# Bounds from the two-particle reduced Hamiltonian: 5 electrons in 6 orbitals of CaB at 4.10 Å

CaB, with its nuclei 4.10 Å apart along z. We keep 5 electrons in 6 localized ROHF/def2-SVP orbitals of the quartet, and freeze the other 20. Filled in the mean field: 1 = s(B). Half filled: 2 = s(Ca), 3 = px(B), 4 = py(B). Empty: 5 = px(Ca), 6 = pz(Ca). Only the repulsion integrals that round to at least 20 millihartree in size are kept, and the mean field of the others is included in h.

H = Σ h_pq E_pq + ½ Σ (pq|rs) (E_pq E_rs − δ_qr E_ps), where E_pq = a†_p↑ a_q↑ + a†_p↓ a_q↓. It is defined by these rounded integrals, in units of 5 millihartree, with h_pq = h_qp and (pq|rs) = (qp|rs) = (rs|pq). Any others are zero.
h11 = −311, h22 = −152, h33 = −251, h44 = −251, h55 = −144, h66 = −161, h12 = 16, h16 = 23, h26 = −26, h35 = 29
(11|11) = 83, (11|22) = 24, (11|33) = 73, (11|44) = 73, (11|55) = 30, (11|66) = 35, (22|22) = 48, (22|33) = 24, (22|44) = 24, (22|55) = 44, (22|66) = 42, (33|33) = 70, (33|44) = 64, (33|55) = 30, (33|66) = 34, (44|44) = 70, (44|55) = 29, (44|66) = 34, (55|55) = 46, (55|66) = 41, (66|66) = 47
(13|13) = 15, (14|14) = 15, (25|25) = 10, (26|26) = 8, (35|35) = 5
(11|12) = −6, (11|16) = −9, (11|26) = 7, (11|35) = −13, (22|26) = −4, (22|35) = 4, (33|12) = −5, (33|16) = −7, (33|26) = 6, (33|35) = −12, (44|12) = −5, (44|16) = −7, (44|26) = 6, (44|35) = −10, (55|35) = 4
(13|15) = −4

Proved bounds are rounded outwards, and the gaps between them come from the printed numbers. Means, estimates and other approximate numbers below are rounded one at a time, so a list of them can miss its exact total in the last digit, and one that shows as zero may just be small. The bounds and gains that are used to compare choices come from unrounded coefficients, so a proof with rounded ones can differ from them. Choices that are combined are tuned again together, so their gains do not simply add.

The aim is to bound the lowest energy E of 5 electrons from below, with a proof that diagonalizes only a two-particle matrix.

## A trial state

H is small enough to diagonalize numerically, so we use the ground state and its energy to choose a short trial state, allowing up to nine configurations and 36 determinants in all. For an upper bound, mix these configurations, where |2↑↑00↓⟩ means a†_1↑ a†_1↓ a†_2↑ a†_3↑ a†_6↓ acting on the vacuum, and so on:
φ1 = |22↑000⟩
φ2 = |2↑↑00↓⟩ − |2↓↑00↑⟩
φ3 = |2200↑0⟩
φ4 = |02↑200⟩
φ5 = |20↑020⟩
φ6 = |2↑00↑↓⟩ − |2↓00↑↑⟩
φ7 = |↑2↑00↓⟩ − |↓2↑00↑⟩
φ8 = |0↑↑20↓⟩ − |0↓↑20↑⟩
φ9 = |20↑002⟩
The determinant |22↑000⟩ has the energy −2·311 − 2·152 − 251 + 83 + 48 + 4·24 + 2·73 + 2·24 − 15 = −771. By the Slater–Condon rules, the lower triangle of ⟨φi|H + 771|φj⟩ is
φ1: 0
φ2: 20, 50
φ3: 15, 0, 66
φ4: 15, 0, 0, 104
φ5: 10, 0, 0, 0, 45
φ6: 0, 22, 32, 0, 0, 166
φ7: −14, −10, 0, 0, 0, 0, 197
φ8: 0, 30, 0, 24, 0, 0, 0, 254
φ9: 8, 12, 0, 0, 0, 0, 0, 0, 45
Take ψ = 50 φ1 − 14 φ2 − 11 φ3 − 7 φ4 − 9 φ5 + 3 φ6 + 3 φ7 + 2 φ8 − 4 φ9. Then ⟨ψ|H + 771|ψ⟩ = −43998 and ⟨ψ|ψ⟩ = 3203, so E ≤ −771 − 43998/3203 ≤ −784.73.

## Putting every pair in the lowest pair state

Each of N particles belongs to N − 1 pairs, so H is the sum over all pairs of M/(N − 1), where M = h(1) + h(2) + (N − 1) v(1, 2) is Coleman's reduced Hamiltonian for two particles, and v is the repulsion. If M's lowest eigenvalue is m, then M − m is a sum of projectors on pair states, each of which contributes the square of an operator that removes a pair. There are N(N − 1)/2 pairs, so E ≥ N m/2.

Write s12 for the singlet pair state of orbitals 1 and 2, t12 for their triplets, and so on. The diagonal of M is 2 h_pp + (N − 1)(pp|pp) for s_pp, and h_pp + h_qq + (N − 1)((pp|qq) ± (pq|pq)) for s_pq and t_pq. All eigenvalues below include the off-diagonal elements too, and were bounded in exact arithmetic.

With N = 5 electrons, the diagonal is
s11 −290, s12 −367, s13 −210, s14 −210, s15 −335, s16 −332, s22 −112, s23 −307, s24 −307, s25 −80, s26 −113, s33 −222, s34 −246, s35 −255, s36 −276, s44 −222, s45 −279, s46 −276, s55 −104, s56 −141, s66 −134
t12 −367, t13 −330, t14 −330, t15 −335, t16 −332, t23 −307, t24 −307, t25 −160, t26 −177, t34 −246, t35 −295, t36 −276, t45 −279, t46 −276, t56 −141
Its lowest singlet and triplet eigenvalues are at least −376.45 and −370.16, so E ≥ −2.5·376.45 = −941.125.

The same can be done with the 7 holes. The completely filled state has the energy 122. Holes repel each other as electrons do, and their one-particle matrix is minus the Fock matrix of that state, h′_pq = −h_pq − Σ_r (2 (pq|rr) − (pr|rq)):
h′11 = −212, h′22 = −194, h′33 = −249, h′44 = −252, h′55 = −235, h′66 = −250, h′12 = 10, h′16 = 14, h′26 = −8, h′35 = 13

With N = 7 holes, the diagonal is
s11 74, s12 −262, s13 67, s14 64, s15 −267, s16 −252, s22 −100, s23 −299, s24 −302, s25 −105, s26 −144, s33 −78, s34 −117, s35 −274, s36 −295, s44 −84, s45 −313, s46 −298, s55 −194, s56 −239, s66 −218
t12 −262, t13 −113, t14 −116, t15 −267, t16 −252, t23 −299, t24 −302, t25 −225, t26 −240, t34 −117, t35 −334, t36 −295, t45 −313, t46 −298, t56 −239
Its lowest singlet and triplet eigenvalues are at least −333.86 and −334, so E ≥ 122 − 3.5·334 = −1047.

Electrons do better, so go on with electrons. The bound is still about 156.4 below the upper bound.

## Limits on how the pairs can be distributed

From now on let s12 and t12 also stand for the mean numbers of electron pairs in those states, and n1 for the mean number of electrons in orbital 1. Counting pairs gives 4 n1 = 2 s11 + Σ_q (s1q + t1q), over q ≠ 1. The bound lets all 10 pairs sit in one state, which fermions can't do. None of these quantities can be negative:
- 4 − Σ s, summed over all singlet states, which is half the excess of the total spin squared over its least value.
- 1 − n_p + s_pp, 2 − n_p − n_q + 2 s_pq and 6 − 3 n_p − 3 n_q + 2 t_pq, from squaring the operators that add a pair of electrons (the Q condition).
- n_p − 2 s_pp, n_p + s_pq − t_pq and 3 n_p − 3 s_pq − t_pq, from squaring the operators that flip a spin in p, or move a particle from p to q without or with a spin matrix (the G condition).
Subtracting any positive multiples of them from H only lowers it, and changes only the diagonal of M and a constant. Subtracting x s_pq or x t_pq lowers that element by 4x, and subtracting x n_p lowers each element by x for each of its particles in p.

Optimizing all 103 quantities together shows that they could raise the bound to about −854.70 (computed, not proved), and we look for a short proof that comes close to that. We add a few quantities at a time, and stop when the rest would close little of the gap to the upper bound.

## Round 1

The bound so far would be reached by about these numbers of pairs, after sharing out any under 0.1 among the rest:
s11 = 1.15, s12 = 8.02, s16 = 0.26, s22 = 0.1, s26 = 0.13, s33 = 0.17, s44 = 0.17
They imply n ≈ (2.65, 2.09, 0.09, 0.09, 0.00, 0.10), against (1.96, 1.81, 0.96, 0.04, 0.09, 0.15) in ψ. That puts more than two electrons in orbitals 1 and 2. By itself a quantity can help only if it is negative for these numbers, and it can be used most heavily if it is nearly zero in ψ. Each table has a selection of the quantities not yet subtracted. Of those that are clearly negative, it has up to seven that are most negative compared with their effect on M, and any with Σ s. Of those that are clearly positive, it has the one that is smallest in ψ. The last column is what each quantity would add alone, with the best multiples (computed, not proved).

| quantity | for these numbers | in ψ | gain |
| --- | --- | --- | --- |
| 4 − Σ s | −6.00 | 0.00 | 9.4 |
| 1 − n2 + s22 | −0.99 | 0.03 | 9.3 |
| 2 − n1 − n2 + 2 s12 | 13.31 | 0.00 | 0.0 |
| 6 − 3 n1 − 3 n2 + 2 t12 | −8.20 | 0.01 | 6.8 |
| 3 n1 − 3 s12 − t12 | −16.13 | 0.57 | 13.6 |
| 3 n2 − 3 s12 − t12 | −17.80 | 0.12 | 40.1 |
| 6 − 3 n1 − 3 n3 + 2 t13 | −2.19 | 0.06 | 15.4 |
| 6 − 3 n1 − 3 n6 + 2 t16 | −2.23 | 0.10 | 14.7 |

Optimizing these together, and leaving out those that add little, leads us to subtract
17.5(1 − n2 + s22) + 14.4(2 − n1 − n2 + 2 s12) + 4.8(6 − 3 n1 − 3 n2 + 2 t12) + 12.4(3 n2 − 3 s12 − t12) + 2.7(6 − 3 n1 − 3 n6 + 2 t16)

This leaves the constant 91.3 to pay, and the diagonal of M becomes
s11 −216.2, s12 −287.4, s13 −173.1, s14 −173.1, s15 −298.1, s16 −287, s22 −163.8, s23 −297.9, s24 −297.9, s25 −70.9, s26 −95.8, s33 −222, s34 −246, s35 −255, s36 −267.9, s44 −222, s45 −279, s46 −267.9, s55 −104, s56 −132.9, s66 −117.8
t12 −309.8, t13 −293.1, t14 −293.1, t15 −298.1, t16 −308.6, t23 −297.9, t24 −297.9, t25 −150.9, t26 −159.8, t34 −246, t35 −295, t36 −267.9, t45 −279, t46 −267.9, t56 −132.9
Its lowest singlet and triplet eigenvalues are at least −316.37 and −316.38, so E ≥ −2.5·316.38 − 91.3 = −882.25.

## Round 2

The bound so far would be reached by about these numbers of pairs, after sharing out any under 0.1 among the rest:
s11 = 1.41, s12 = 0.54, s15 = 0.41, s16 = 1.03, s23 = 0.11, s33 = 0.63, s44 = 0.57, t12 = 1.61, t13 = 0.28, t15 = 0.77, t16 = 0.81, t23 = 1.61, t25 = 0.22
They imply n ≈ (2.07, 1.02, 0.82, 0.29, 0.35, 0.46).

| quantity | for these numbers | in ψ | gain |
| --- | --- | --- | --- |
| 4 − Σ s | −0.70 | 0.00 | 0.1 |
| n4 − 2 s44 | −0.86 | 0.00 | 2.6 |
| 2 − n1 − n3 + 2 s13 | −0.88 | 0.02 | 0.7 |
| 6 − 3 n1 − 3 n3 + 2 t13 | −2.09 | 0.06 | 2.1 |
| 6 − 3 n1 − 3 n4 + 2 t14 | −1.06 | 0.02 | 1.7 |
| 3 n6 − 3 s16 − t16 | −2.52 | 0.01 | 1.7 |
| n3 + s23 − t23 | −0.69 | 0.09 | 0.1 |
| n4 + s24 − t24 | 0.29 | 0.00 | 0.0 |

Optimizing these together with the ones subtracted earlier, and leaving out those that add little, leads us to subtract, in all,
1.4(4 − Σ s) + 3.7(1 − n2 + s22) + 3.9(n4 − 2 s44) + 8.1(2 − n1 − n2 + 2 s12) + 8.7(3 n2 − 3 s12 − t12) + 8(2 − n1 − n3 + 2 s13) + 3.1(6 − 3 n1 − 3 n3 + 2 t13) + 1.1(n3 + s23 − t23)

This leaves the constant 60.1 to pay, and the diagonal of M becomes
s11 −233.6, s12 −310.7, s13 −226.8, s14 −182.9, s15 −304, s16 −301, s22 −149.8, s23 −303.9, s24 −319.6, s25 −88.7, s26 −121.7, s33 −184, s34 −228.1, s35 −233.2, s36 −254.2, s44 −193, s45 −277.3, s46 −274.3, s55 −98.4, s56 −135.4, s66 −128.4
t12 −321.1, t13 −313.2, t14 −308.5, t15 −309.6, t16 −306.6, t23 −300.7, t24 −325.2, t25 −174.3, t26 −191.3, t34 −233.7, t35 −278.8, t36 −259.8, t45 −282.9, t46 −279.9, t56 −141
Its lowest singlet and triplet eigenvalues are at least −326.36 and −326.36, so E ≥ −2.5·326.36 − 60.1 = −876.

## Round 3

This round allows every quantity subtracted earlier, including any since left out. With those, the best bound would be reached by about these numbers of pairs, after sharing out any under 0.1 among the rest:
s11 = 0.14, s12 = 0.52, s13 = 0.38, s15 = 2.39, s16 = 0.14, s23 = 0.36, t12 = 1.64, t13 = 1.14, t15 = 1.55, t16 = 0.2, t23 = 1.15, t24 = 0.15, t25 = 0.24
They imply n ≈ (2.06, 1.02, 0.76, 0.04, 1.05, 0.09).

| quantity | for these numbers | in ψ | gain |
| --- | --- | --- | --- |
| 1 − n1 + s11 | −0.92 | 0.02 | 6.2 |
| 1 − n5 + s55 | −0.05 | 0.93 | 0.0 |
| 6 − 3 n1 − 3 n4 + 2 t14 | −0.29 | 0.02 | 0.0 |
| 6 − 3 n1 − 3 n5 + 2 t15 | −0.22 | 0.12 | 0.0 |
| 3 n1 − 3 s15 − t15 | −2.54 | 5.59 | 1.0 |
| n5 + s15 − t15 | 1.89 | 0.00 | 0.0 |
| 3 n5 − 3 s15 − t15 | −5.59 | 0.00 | 9.3 |
| 3 n6 − 3 s16 − t16 | −0.37 | 0.01 | 0.0 |

Optimizing these together with the ones subtracted earlier, and leaving out those that add little, leads us to subtract, in all,
20.9(1 − n2 + s22) + 3.8(n4 − 2 s44) + 5.1(2 − n1 − n2 + 2 s12) + 8(3 n2 − 3 s12 − t12) + 14(2 − n1 − n3 + 2 s13) + 2.3(6 − 3 n1 − 3 n3 + 2 t13) + 4.8(n5 + s15 − t15) + 8.2(3 n5 − 3 s15 − t15) + 5.5(3 n6 − 3 s16 − t16)

This leaves the constant 72.9 to pay, and the diagonal of M becomes
s11 −238, s12 −283.8, s13 −275.1, s14 −187.8, s15 −259.2, s16 −256.5, s22 −191.6, s23 −284.1, s24 −308.8, s25 −107.4, s26 −127.5, s33 −180.2, s34 −228.9, s35 −263.5, s36 −271.6, s44 −199.2, s45 −312.2, s46 −296.3, s55 −162.8, s56 −186.9, s66 −167
t12 −307, t13 −301.5, t14 −307.8, t15 −286.4, t16 −300.5, t23 −284.1, t24 −308.8, t25 −187.4, t26 −191.5, t34 −228.9, t35 −303.5, t36 −271.6, t45 −312.2, t46 −296.3, t56 −186.9
Its lowest singlet and triplet eigenvalues are at least −313.7 and −313.71, so E ≥ −2.5·313.71 − 72.9 = −857.175.

## Where the slack is

As we saw, all the quantities together give about −854.70. They only change the diagonal of M. The full D, Q and G conditions, whose squares also mix different orbitals, would give about −786.66 with the same limit on the spin (both computed, not proved).

The lower bound is at most 72.45 below the upper bound. Evaluating each nonnegative part in ψ shows where that slack lies.

| part | slack |
| --- | --- |
| 20.9(1 − n2 + s22) | 0.63 |
| 3.8(n4 − 2 s44) | 0.00 |
| 5.1(2 − n1 − n2 + 2 s12) | 0.01 |
| 8(3 n2 − 3 s12 − t12) | 0.93 |
| 14(2 − n1 − n3 + 2 s13) | 0.29 |
| 2.3(6 − 3 n1 − 3 n3 + 2 t13) | 0.14 |
| 4.8(n5 + s15 − t15) | 0.00 |
| 8.2(3 n5 − 3 s15 − t15) | 0.00 |
| 5.5(3 n6 − 3 s16 − t16) | 0.04 |
| the pairs above the lowest eigenvalue of M | 70.39 |
| rounding of the total and of the rows above | 0.02 |

## Result

So, rounding outwards, −857.18 ≤ E ≤ −784.73 is proved for this Hamiltonian. The window is 72.45 wide (about 362 millihartree). Diagonalizing in floating point gives E ≈ −785.39, which isn't part of the proof.

# The same method for 5 electrons in 6 orbitals of CaB at 2.02 Å

CaB, with its nuclei 2.02 Å apart along z. We keep 5 electrons in 6 localized ROHF/def2-SVP orbitals of the quartet, and freeze the other 20. Filled in the mean field: 1 = σ(Ca–B). Half filled: 2 = s(Ca), 3 = px(B), 4 = py(B). Empty: 5 = px(Ca), 6 = σ*(Ca–B).

H = Σ h_pq E_pq + ½ Σ (pq|rs) (E_pq E_rs − δ_qr E_ps), where E_pq = a†_p↑ a_q↑ + a†_p↓ a_q↓. It is defined by these rounded integrals, in units of 5 millihartree, with h_pq = h_qp and (pq|rs) = (qp|rs) = (rs|pq). Any others are zero.
h11 = −370, h22 = −180, h33 = −306, h44 = −306, h55 = −180, h66 = −188, h12 = 15, h16 = 34, h26 = −25, h35 = 29
(11|11) = 89, (11|22) = 36, (11|33) = 80, (11|44) = 80, (11|55) = 45, (11|66) = 53, (22|22) = 47, (22|33) = 36, (22|44) = 36, (22|55) = 43, (22|66) = 39, (33|33) = 78, (33|44) = 71, (33|55) = 45, (33|66) = 51, (44|44) = 78, (44|55) = 42, (44|66) = 51, (55|55) = 48, (55|66) = 42, (66|66) = 44
(12|12) = 2, (13|13) = 16, (14|14) = 16, (15|15) = 2, (16|16) = 6, (23|23) = 1, (24|24) = 1, (25|25) = 9, (26|26) = 6, (34|34) = 4, (35|35) = 5, (36|36) = 3, (45|45) = 1, (46|46) = 3, (56|56) = 4
(11|12) = −6, (11|16) = −13, (11|26) = 7, (11|35) = −12, (22|12) = 2, (22|16) = −1, (22|26) = −4, (22|35) = 1, (33|12) = −5, (33|16) = −10, (33|26) = 7, (33|35) = −10, (44|12) = −5, (44|16) = −10, (44|26) = 7, (44|35) = −9, (55|12) = 1, (55|16) = −2, (55|26) = 1, (66|12) = −1, (66|16) = −4, (66|26) = 1, (66|35) = −3
(12|16) = 2, (12|26) = −1, (12|35) = 2, (13|15) = −4, (13|23) = −1, (13|25) = 4, (13|56) = 5, (14|24) = −1, (15|23) = 1, (15|25) = 1, (15|36) = 2, (16|35) = 5, (23|25) = 1, (23|36) = 1, (24|46) = 1, (25|36) = 2, (25|56) = 3, (26|35) = −1, (34|45) = −1, (36|56) = 1

The aim is to bound the lowest energy E of 5 electrons from below, with a proof that diagonalizes only a two-particle matrix.

## A trial state

H is small enough to diagonalize numerically, so we use the ground state and its energy to choose a short trial state, allowing up to nine configurations and 36 determinants in all. For an upper bound, mix these configurations, where |2↑↑↑00⟩ means a†_1↑ a†_1↓ a†_2↑ a†_3↑ a†_4↑ acting on the vacuum, and so on:
φ1 = |2↑↑↑00⟩
φ2 = 2|↑↑0↑↑↓⟩ − |↑↑0↑↓↑⟩ − |↓↑0↑↑↑⟩
φ3 = |↑02↑↑0⟩
φ4 = |0↑↑↑02⟩
The determinant |2↑↑↑00⟩ has the energy −2·370 − 180 − 306 − 306 + 89 + 2·36 + 2·80 + 2·80 + 36 + 36 + 71 − 2 − 16 − 16 − 1 − 1 − 4 = −948. By the Slater–Condon rules, the lower triangle of ⟨φi|H + 948|φj⟩ is
φ1: 0
φ2: 15, 1000
φ3: −4, 2, 73
φ4: 6, 0, 0, 231
Take ψ = 50 φ1 − φ2 + 3 φ3 − φ4. Then ⟨ψ|H + 948|ψ⟩ = −1424 and ⟨ψ|ψ⟩ = 2516, so E ≤ −948 − 1424/2516 ≤ −948.56.

## Putting every pair in the lowest pair state

All eigenvalues below include the off-diagonal elements too, and were bounded in exact arithmetic.

With N = 5 electrons, the diagonal is
s11 −384, s12 −398, s13 −292, s14 −292, s15 −362, s16 −322, s22 −172, s23 −338, s24 −338, s25 −152, s26 −188, s33 −300, s34 −312, s35 −286, s36 −278, s44 −300, s45 −314, s46 −278, s55 −168, s56 −184, s66 −200
t12 −414, t13 −420, t14 −420, t15 −378, t16 −370, t23 −346, t24 −346, t25 −224, t26 −236, t34 −344, t35 −326, t36 −302, t45 −322, t46 −302, t56 −216
Its lowest singlet and triplet eigenvalues are at least −444.46 and −422.03, so E ≥ −2.5·444.46 = −1111.15.

The same can be done with the 7 holes. The completely filled state has the energy 166. Holes repel each other as electrons do, and their one-particle matrix is minus the Fock matrix of that state, h′_pq = −h_pq − Σ_r (2 (pq|rr) − (pr|rq)):
h′11 = −265, h′22 = −228, h′33 = −309, h′44 = −307, h′55 = −281, h′66 = −306, h′12 = 8, h′16 = 28, h′26 = −9, h′35 = 24

With N = 7 holes, the diagonal is
s11 4, s12 −265, s13 2, s14 4, s15 −264, s16 −217, s22 −174, s23 −315, s24 −313, s25 −197, s26 −264, s33 −150, s34 −166, s35 −290, s36 −291, s44 −146, s45 −330, s46 −289, s55 −274, s56 −311, s66 −348
t12 −289, t13 −190, t14 −188, t15 −288, t16 −289, t23 −327, t24 −325, t25 −305, t26 −336, t34 −214, t35 −350, t36 −327, t45 −342, t46 −325, t56 −359
Its lowest singlet and triplet eigenvalues are at least −362.48 and −374.84, so E ≥ 166 − 3.5·374.84 = −1145.94.

Electrons do better, so go on with electrons. The bound is still about 162.6 below the upper bound.

## Limits on how the pairs can be distributed

From now on let s12 and t12 also stand for the mean numbers of electron pairs in those states, and n1 for the mean number of electrons in orbital 1. Counting pairs gives 4 n1 = 2 s11 + Σ_q (s1q + t1q), over q ≠ 1. None of these quantities can be negative:
- 4 − Σ s, summed over all singlet states, which is half the excess of the total spin squared over its least value.
- 1 − n_p + s_pp, 2 − n_p − n_q + 2 s_pq and 6 − 3 n_p − 3 n_q + 2 t_pq, from squaring the operators that add a pair of electrons (the Q condition).
- n_p − 2 s_pp, n_p + s_pq − t_pq and 3 n_p − 3 s_pq − t_pq, from squaring the operators that flip a spin in p, or move a particle from p to q without or with a spin matrix (the G condition).
Subtracting x s_pq or x t_pq lowers that element by 4x, and subtracting x n_p lowers each element by x for each of its particles in p.

Optimizing all 103 quantities together shows that they could raise the bound to about −1008.02 (computed, not proved), and we look for a short proof that comes close to that.

## Round 1

The bound so far would be reached by about these numbers of pairs, after sharing out any under 0.1 among the rest:
s11 = 7.31, s12 = 0.27, s16 = 0.31, s33 = 1.05, s44 = 1.06
They imply n ≈ (3.80, 0.07, 0.53, 0.53, 0.00, 0.08), against (1.99, 1.00, 1.00, 1.00, 0.01, 0.00) in ψ. That puts more than two electrons in orbital 1. The last column is what each quantity would add alone, with the best multiples (computed, not proved).

| quantity | for these numbers | in ψ | gain |
| --- | --- | --- | --- |
| 4 − Σ s | −6.00 | 1.50 | 33.6 |
| n1 − 2 s11 | −10.82 | 0.01 | 44.8 |
| 1 − n4 + s44 | 1.53 | 0.00 | 0.0 |
| 6 − 3 n1 − 3 n2 + 2 t12 | −5.60 | 0.02 | 18.8 |
| 6 − 3 n1 − 3 n3 + 2 t13 | −6.98 | 0.01 | 21.3 |
| 6 − 3 n1 − 3 n4 + 2 t14 | −6.99 | 0.01 | 22.6 |
| 6 − 3 n1 − 3 n5 + 2 t15 | −5.40 | 0.01 | 42.0 |
| 6 − 3 n1 − 3 n6 + 2 t16 | −5.63 | 0.01 | 50.9 |

Optimizing these together, and leaving out those that add little, leads us to subtract
1.2(6 − 3 n1 − 3 n4 + 2 t14) + 6.6(6 − 3 n1 − 3 n5 + 2 t15) + 9.7(6 − 3 n1 − 3 n6 + 2 t16)

This leaves the constant 105 to pay, and the diagonal of M becomes
s11 −279, s12 −345.5, s13 −239.5, s14 −235.9, s15 −289.7, s16 −240.4, s22 −172, s23 −338, s24 −334.4, s25 −132.2, s26 −158.9, s33 −300, s34 −308.4, s35 −266.2, s36 −248.9, s44 −292.8, s45 −290.6, s46 −245.3, s55 −128.4, s56 −135.1, s66 −141.8
t12 −361.5, t13 −367.5, t14 −373.5, t15 −358.5, t16 −366, t23 −346, t24 −342.4, t25 −204.2, t26 −206.9, t34 −340.4, t35 −306.2, t36 −272.9, t45 −298.6, t46 −269.3, t56 −167.1
Its lowest singlet and triplet eigenvalues are at least −374.23 and −374.31, so E ≥ −2.5·374.31 − 105 = −1040.775.

## Round 2

The bound so far would be reached by about these numbers of pairs, after sharing out any under 0.1 among the rest:
s11 = 1.48, s12 = 0.16, s33 = 0.74, s44 = 0.54, t12 = 1.38, t13 = 1.41, t14 = 1.65, t15 = 1.15, t16 = 1.09, t23 = 0.26, t35 = 0.14
They imply n ≈ (2.45, 0.45, 0.82, 0.68, 0.32, 0.27).

| quantity | for these numbers | in ψ | gain |
| --- | --- | --- | --- |
| 1 − n4 + s44 | 0.86 | 0.00 | 0.0 |
| n2 + s12 − t12 | −0.77 | 0.00 | 0.2 |
| 2 − n1 − n3 + 2 s13 | −1.27 | 0.00 | 10.1 |
| 6 − 3 n1 − 3 n3 + 2 t13 | −1.00 | 0.01 | 0.1 |
| 2 − n1 − n4 + 2 s14 | −1.13 | 0.00 | 8.5 |
| n4 + s14 − t14 | −0.97 | 0.00 | 8.7 |
| n5 + s15 − t15 | −0.83 | 0.00 | 6.2 |
| n6 + s16 − t16 | −0.82 | 0.00 | 4.7 |

Optimizing these together with the ones subtracted earlier, and leaving out those that add little, leads us to subtract, in all,
0.8(n2 + s12 − t12) + 14.4(2 − n1 − n3 + 2 s13) + 2.6(6 − 3 n1 − 3 n3 + 2 t13) + 9.2(2 − n1 − n4 + 2 s14) + 17.8(6 − 3 n1 − 3 n6 + 2 t16) + 21.6(n6 + s16 − t16)

This leaves the constant 169.6 to pay, and the diagonal of M becomes
s11 −214.4, s12 −317.2, s13 −300.2, s14 −271.6, s15 −277.2, s16 −291.8, s22 −173.6, s23 −316.6, s24 −329.6, s25 −152.8, s26 −157, s33 −255.6, s34 −280.6, s35 −263.8, s36 −224, s44 −281.6, s45 −304.8, s46 −237, s55 −168, s56 −152.2, s66 −136.4
t12 −326.8, t13 −333.8, t14 −326, t15 −293.2, t16 −309.4, t23 −324.6, t24 −337.6, t25 −224.8, t26 −205, t34 −312.6, t35 −303.8, t36 −248, t45 −312.8, t46 −261, t56 −184.2
Its lowest singlet and triplet eigenvalues are at least −339.57 and −339.58, so E ≥ −2.5·339.58 − 169.6 = −1018.55.

## Round 3

This round allows every quantity subtracted earlier, including any since left out. With those, the best bound would be reached by about these numbers of pairs, after sharing out any under 0.1 among the rest:
s11 = 0.18, s12 = 1.77, s13 = 0.37, s15 = 0.23, s22 = 0.16, s26 = 0.12, s35 = 0.1, t12 = 3.58, t13 = 1.12, t15 = 0.47, t16 = 0.16, t23 = 1.09, t25 = 0.17, t26 = 0.17, t35 = 0.31
They imply n ≈ (2.02, 1.81, 0.75, 0.00, 0.32, 0.11).

| quantity | for these numbers | in ψ | gain |
| --- | --- | --- | --- |
| 1 − n1 + s11 | −0.84 | 0.00 | 6.6 |
| 1 − n2 + s22 | −0.65 | 0.00 | 4.0 |
| 1 − n4 + s44 | 1.00 | 0.00 | 0.0 |
| 3 n1 − 3 s12 − t12 | −2.85 | 3.00 | 1.9 |
| 3 n2 − 3 s12 − t12 | −3.48 | 0.01 | 5.6 |
| 3 n5 − 3 s15 − t15 | −0.20 | 0.01 | 0.0 |
| 2 − n2 − n3 + 2 s23 | −0.55 | 0.00 | 0.6 |
| n3 + s23 − t23 | −0.34 | 0.01 | 0.3 |

Optimizing these together with the ones subtracted earlier, and leaving out those that add little, leads us to subtract, in all,
3.1(n2 + s12 − t12) + 3.2(3 n2 − 3 s12 − t12) + 13.1(2 − n1 − n3 + 2 s13) + 18.1(2 − n1 − n4 + 2 s14) + 2.4(6 − 3 n1 − 3 n4 + 2 t14) + 2.6(3 n5 − 3 s15 − t15) + 5.9(6 − 3 n1 − 3 n6 + 2 t16) + 1.2(n6 + s16 − t16) + 0.9(2 − n2 − n3 + 2 s23)

This leaves the constant 114 to pay, and the diagonal of M becomes
s11 −271.8, s12 −327.7, s13 −326.7, s14 −355.4, s15 −282.5, s16 −254.2, s22 −195.6, s23 −343, s24 −324.5, s25 −171.6, s26 −183.3, s33 −272, s34 −272.7, s35 −279.8, s36 −247.5, s44 −249.4, s45 −296.5, s46 −236.2, s55 −183.6, s56 −175.3, s66 −167
t12 −344.5, t13 −349.9, t14 −357.8, t15 −319.3, t16 −339.8, t23 −343.8, t24 −332.5, t25 −243.6, t26 −231.3, t34 −304.7, t35 −319.8, t36 −271.5, t45 −304.5, t46 −260.2, t56 −207.3
Its lowest singlet and triplet eigenvalues are at least −358.32 and −358.32, so E ≥ −2.5·358.32 − 114 = −1009.8.

## Where the slack is

As we saw, all the quantities together give about −1008.02. They only change the diagonal of M. The full D, Q and G conditions, whose squares also mix different orbitals, would give about −949.61 with the same limit on the spin (both computed, not proved).

The lower bound is at most 61.24 below the upper bound.

| part | slack |
| --- | --- |
| 3.1(n2 + s12 − t12) | 0.00 |
| 3.2(3 n2 − 3 s12 − t12) | 0.02 |
| 13.1(2 − n1 − n3 + 2 s13) | 0.04 |
| 18.1(2 − n1 − n4 + 2 s14) | 0.01 |
| 2.4(6 − 3 n1 − 3 n4 + 2 t14) | 0.03 |
| 2.6(3 n5 − 3 s15 − t15) | 0.03 |
| 5.9(6 − 3 n1 − 3 n6 + 2 t16) | 0.07 |
| 1.2(n6 + s16 − t16) | 0.01 |
| 0.9(2 − n2 − n3 + 2 s23) | 0.00 |
| the pairs above the lowest eigenvalue of M | 61.02 |
| rounding of the total and of the rows above | 0.01 |

## Result

So −1009.80 ≤ E ≤ −948.56 is proved for this Hamiltonian. The window is 61.24 wide (about 306 millihartree). Diagonalizing in floating point gives E ≈ −948.99, which isn't part of the proof.